Ising model on the fcc lattice, with J₁, J₂, J₃ and h

The infinite fcc lattice consists of the integer points (x, y, z) with x + y + z even, with metric R² = x² + y² + z². Each site has a spin σ = ±1, and H = Σ J σᵢσⱼ − Σ h σᵢ, counting each pair once, with couplings labelled by symmetry class.

class | R² | example | pairs per site
1 | 2 | (0,0,0) to (1,1,0) | 6
2 | 4 | (0,0,0) to (2,0,0) | 3
3 | 6 | (0,0,0) to (2,1,1) | 12

Bound the ground-state energy per site, E₀, for (J₁, J₂, J₃, h) = (−3, −1, 2, 4), (−5, 4, 1, 11), (2, 2, −1, 15) and (3, 2, 1, 41).

With spatial averages M = ⟨σ⟩ and C = ⟨σᵢσⱼ⟩, the energy per site is E = 6J₁C₁ + 3J₂C₂ + 12J₃C₃ − hM. An inequality that holds in every state of a small cluster can be averaged over all the cluster's symmetry images. That makes it a linear constraint on these moments in any configuration, periodic or not. Below, a, b, c, … are the values on a cluster's sites, in order, and brackets give the classes of their pairs. Each step adds a constraint that the last optimum violates, and minimizes E again. The steps were picked from a wider search, with the final certificate known.

For (−3, −1, 2, 4), E = −4M − 18C₁ − 3C₂ + 24C₃. Term by term, E ≥ −49 at the moments (M, C₁, C₂, C₃) = (1, 1, 1, −1).
On the pair a (0,0,0), b (2,1,1) [in class 3], L₁ = ⟨(1−a)(1−b)⟩ = 1 − 2M + C₃ ≥ 0. It was −2 at the last optimum; now linear programming gives E ≥ −45 at (0, 1, 1, −1).
On the triangle a (0,0,0), b (1,1,0), c (−1,0,1) [ab, ac in class 1; bc in 3], ⟨(b+c−a)²⟩ = 3 − 4C₁ + 2C₃ ≥ 1, as the sum is odd, so L₂ = 1 − 2C₁ + C₃ ≥ 0. It was −2; now E ≥ −27 at (0, 0, 1, −1).
On (1,2,−1), (0,0,0), (2,1,1) [all pairs in class 3], (a+b+c)² ≥ 1 gives L₃ = 1 + 3C₃ ≥ 0. It was −2; now E ≥ −55/3 at (1/3, 1/3, 1, −1/3).
On (0,0,0), (2,0,0), (0,1,1) [ac in 1; ab in 2; bc in 3], (b+c−a)² ≥ 1 gives L₄ = 1 − C₁ − C₂ + C₃ ≥ 0. It was −2/3; now E ≥ −49/3 at (1/3, 1/3, 1/3, −1/3).
On the centred triangle a (0,1,−1), b (−1,−1,0), c (0,0,0), d (1,0,1) [ac, bc, cd in 1; ab, ad, bd in 3], ⟨(a+b−c+d−1)²⟩ = 5 − 4M − 6C₁ + 6C₃ ≥ 1, so L₅ = 2 − 2M − 3C₁ + 3C₃ ≥ 0. It was −2/3; now E ≥ −15 at (0, 1/3, 1/3, −1/3).
The certificate is E + 15 = (9/2)L₂ + (7/2)L₃ + 3L₄ + 2L₅, in which no term is negative. From above, a search of periodic cells suggests σ = −1 only where z ≡ 0, 1 mod 4 (4-site cell). Per cell 8 of 24, 4 of 12 and 32 of 48 pairs are antiparallel, which matches the optimum, so E₀ = −15.
Relative to the ordering energy (a uniformly random configuration’s energy minus this one’s), 15, the gap went 227%, 200%, 80%, 22%, 8.9%, 0, and dropping one constraint reopens it to 40% (L₂), 47% (L₃), 13% (L₄) or 8.9% (L₅). For general couplings the multipliers are (6J₂ − 12J₁ − 3h)/4 on L₂, (4J₁ + 2J₂ + 16J₃ − h)/4 on L₃, −3J₂ on L₄ and h/2 on L₅. Varying h alone, the proof holds for 0 ≤ h ≤ 10. Above 10 the structure is beaten by σ = −1 only where z ≡ 0 mod 3 (3-site cell), with moments (1/3, 1/9, 5/9, −1/3).

For (−5, 4, 1, 11), E = −11M − 30C₁ + 12C₂ + 12C₃. With L₁ to L₅, E ≥ −41 at (1, 1, −1, 1).
On (0,0,0), (2,0,0) [in class 2], L₆ = ⟨(1−a)(1−b)⟩ = 1 − 2M + C₂ ≥ 0. It was −2; now E ≥ −30 at (0, 1, −1, 1).
On (0,0,0), (2,0,0), (1,1,0) [ac, bc in 1; ab in 2], (a+b−c)² ≥ 1 gives L₇ = 1 − 2C₁ + C₂ ≥ 0. It was −2; now E ≥ −97/5 at (1/5, 1/5, −3/5, −1/3).
On the tetrahedron a (0,0,0), b (2,0,0), c (1,1,0), d (1,2,1) [ac, bc, cd in 1; ab in 2; ad, bd in 3], ⟨(a+b−c+d−1)²⟩ = 5 − 4M − 6C₁ + 2C₂ + 4C₃ ≥ 1, so L₈ = 2 − 2M − 3C₁ + C₂ + 2C₃ ≥ 0. It was −4/15; now E ≥ −18 at (0, 1/3, −1/3, −1/3).
On a (2,1,−1), b (0,0,0), c (1,1,0), d (0,2,0), e (2,1,1) [ac, bc, cd, ce in 1; ae, bd in 2; ab, ad, be, de in 3], ⟨(a+b−2c+d+e−1)²⟩ = 9 − 4M − 16C₁ + 4C₂ + 8C₃ ≥ 1, so L₉ = 2 − M − 4C₁ + C₂ + 2C₃ ≥ 0. It was −1/3; now E ≥ −161/9 at (1/9, 1/9, −7/9, −1/3).
On the tetrahedron a (2,1,−1), b (0,0,0), c (0,2,0), d (2,1,1) [ad, bc in 2; ab, ac, bd, cd in 3], ⟨(a+b+c+d−1)²⟩ = 5 − 8M + 4C₂ + 8C₃ ≥ 1, so L₁₀ = 1 − 2M + C₂ + 2C₃ ≥ 0. It was −2/3; now E ≥ −53/3 at (1/3, 1/3, −1/3, 0).
The certificate is E + 53/3 = 6L₇ + (14/3)L₈ + L₉ + (1/3)L₁₀. Take σ = −1 only where x + y − z ≡ 0 mod 3 (3-site cell). Per cell 6 of 18, 6 of 9 and 18 of 36 pairs are antiparallel, which matches the optimum, so E₀ = −53/3.
Relative to the ordering energy, 53/3, the gap went 132%, 70%, 9.8%, 1.9%, 1.3%, 0, and dropping one constraint reopens it to 27% (L₇), 1.9% (L₉) or 1.3% (L₁₀). Dropping just L₈ costs nothing. The simpler choice of σ = +1 everywhere has moments (1, 1, 1, 1), so the certificate's nonzero term is L₁₀ = 2, and it lies (1/3)·2 = 2/3 above the lower bound.

For (2, 2, −1, 15), E = −15M + 12C₁ + 6C₂ − 12C₃. With L₁ to L₁₀, E ≥ −33 at (1, −1, 1, 1).
On (0,0,0), (1,1,0) [in class 1], L₁₁ = ⟨(1−a)(1−b)⟩ = 1 − 2M + C₁ ≥ 0. It was −2; now E ≥ −30 at (0, −1, −1, 1).
On (0,0,0), (2,0,0), (1,2,1) [ab in 2; ac, bc in 3], (a+b−c)² ≥ 1 gives L₁₂ = 1 + C₂ − 2C₃ ≥ 0. It was −2; now E ≥ −18 at (0, −1, −1, 0).
On (0,0,0), (1,1,0), (1,0,1) [all pairs in class 1], (a+b+c)² ≥ 1 gives L₁₃ = 1 + 3C₁ ≥ 0. It was −2; now E ≥ −15 at (1/3, −1/3, −1/3, 1/3).
On a (1,0,−1), b (1,−1,0), c (0,0,0), d (2,0,0), e (0,1,1), f (2,1,1) [ab, ac, ad, bc, bd, ce, df in 1; cd, ef in 2; ae, af, be, bf, cf, de in 3], ⟨(a+b+c+d−e−f−1)²⟩ = 7 − 4M + 6C₁ + 4C₂ − 12C₃ ≥ 1, so L₁₄ = 3 − 2M + 3C₁ + 2C₂ − 6C₃ ≥ 0. It was −4/3; now E ≥ −37/3 at (1/3, −1/3, −1/3, 1/9).
On the regular octahedron a (1,0,−1), b (1,−1,0), c (0,0,0), d (2,0,0), e (1,1,0), f (1,0,1) [ab, ac, ad, ae, bc, bd, bf, ce, cf, de, df, ef in 1; af, be, cd in 2], ⟨(a+b+c+d+e+f−3)²⟩ = 15 − 36M + 24C₁ + 6C₂ ≥ 1, so L₁₅ = 7 − 18M + 12C₁ + 3C₂ ≥ 0. It was −4; now E ≥ −32/3 at (2/3, 1/3, 1/3, 5/9).
The certificate is E + 32/3 = (3/4)L₆ + L₁₁ + 2L₁₄ + (5/12)L₁₅. Take σ = −1 only where 3x + 5y − z ≡ 0 mod 12 (6-site cell). Per cell 12 of 36, 6 of 18 and 16 of 72 pairs are antiparallel, which matches the optimum, so E₀ = −32/3.
Relative to the ordering energy, 32/3, the gap went 209%, 181%, 69%, 41%, 16%, 0, and dropping one constraint reopens it to 3.1% (L₆), 1.8% (L₁₁), 41% (L₁₄) or 16% (L₁₅). As C₁ = 1/3 − (1/2)L₆ − L₁₁ + (1/6)L₁₅, any configuration within ε of E₀ has 1/3 − ε ≤ C₁ ≤ 1/3 + (2/5)ε.

For (3, 2, 1, 41), E = −41M + 18C₁ + 6C₂ + 12C₃. With L₁ to L₁₅, E ≥ −56/3 at (1/3, −1/6, 1/3, −1/3).
On a (0,0,0), b (2,0,0), c (1,1,0), d (0,−1,1), e (2,−1,1), f (1,1,2) [ac, ad, bc, be in 1; ab, cf, de in 2; ae, af, bd, bf, cd, ce, df, ef in 3], ⟨(a+b+c+d+e+f−3)²⟩ = 15 − 36M + 8C₁ + 6C₂ + 16C₃ ≥ 1, so L₁₆ = 7 − 18M + 4C₁ + 3C₂ + 8C₃ ≥ 0. It was −4/3; now E ≥ −53/3 at (1/3, −1/3, 1, −1/3).
On a (0,1,−1), b (2,1,−1), c (0,0,0), d (2,0,0), e (1,1,0), f (1,0,1), g (1,2,1) [ac, ae, bd, be, ce, cf, de, df, ef, eg in 1; ab, cd, fg in 2; ad, af, ag, bc, bf, bg, cg, dg in 3], ⟨(a+b+c+d+e+f+g−4)²⟩ = 23 − 56M + 20C₁ + 6C₂ + 16C₃ ≥ 1, so L₁₇ = 11 − 28M + 10C₁ + 3C₂ + 8C₃ ≥ 0. It was −4/3; now E ≥ −17 at (1/5, −1/3, 1/5, −1/3).
On a (1,0,−1), b (1,−1,0), c (0,0,0), d (2,0,0), e (1,1,0), f (0,−1,1), g (1,0,1), k (0,1,1) [ab, ac, ad, ae, bc, bd, bf, bg, ce, cf, cg, ck, de, dg, eg, ek, fg, gk in 1; ag, be, cd, fk in 2; af, ak, bk, df, dk, ef in 3], ⟨(a+b+c+d+e+f+g+k−3)²⟩ = 17 − 48M + 36C₁ + 8C₂ + 12C₃ ≥ 1, so L₁₈ = 4 − 12M + 9C₁ + 2C₂ + 3C₃ ≥ 0. It was −2; now E ≥ −31/2 at (1/2, 1/6, 0, 1/6).
The certificate is E + 31/2 = (5/8)L₆ + (3/8)L₁₆ + (3/4)L₁₇ + L₁₈. Take σ = −1 only at (0,0,0), with periods (1,0,1), (1,2,−1), (−1,2,1) (4-site cell). Per cell 10 of 24, 6 of 12 and 20 of 48 pairs are antiparallel, which matches the optimum, so E₀ = −31/2.
Relative to the ordering energy, 31/2, the gap went 20%, 14%, 9.7%, 0, and dropping one constraint reopens it to 1.5% (L₁₆), 2.7% (L₁₇) or 9.7% (L₁₈). Dropping just L₆ costs nothing. As C₃ = 1/6 − (95/216)L₆ + (59/216)L₁₆ − (19/108)L₁₇ + (2/27)L₁₈, any configuration within ε of E₀ has 1/6 − (19/27)ε ≤ C₃ ≤ 1/6 + (59/81)ε.

The searches whose results were kept took 1 s.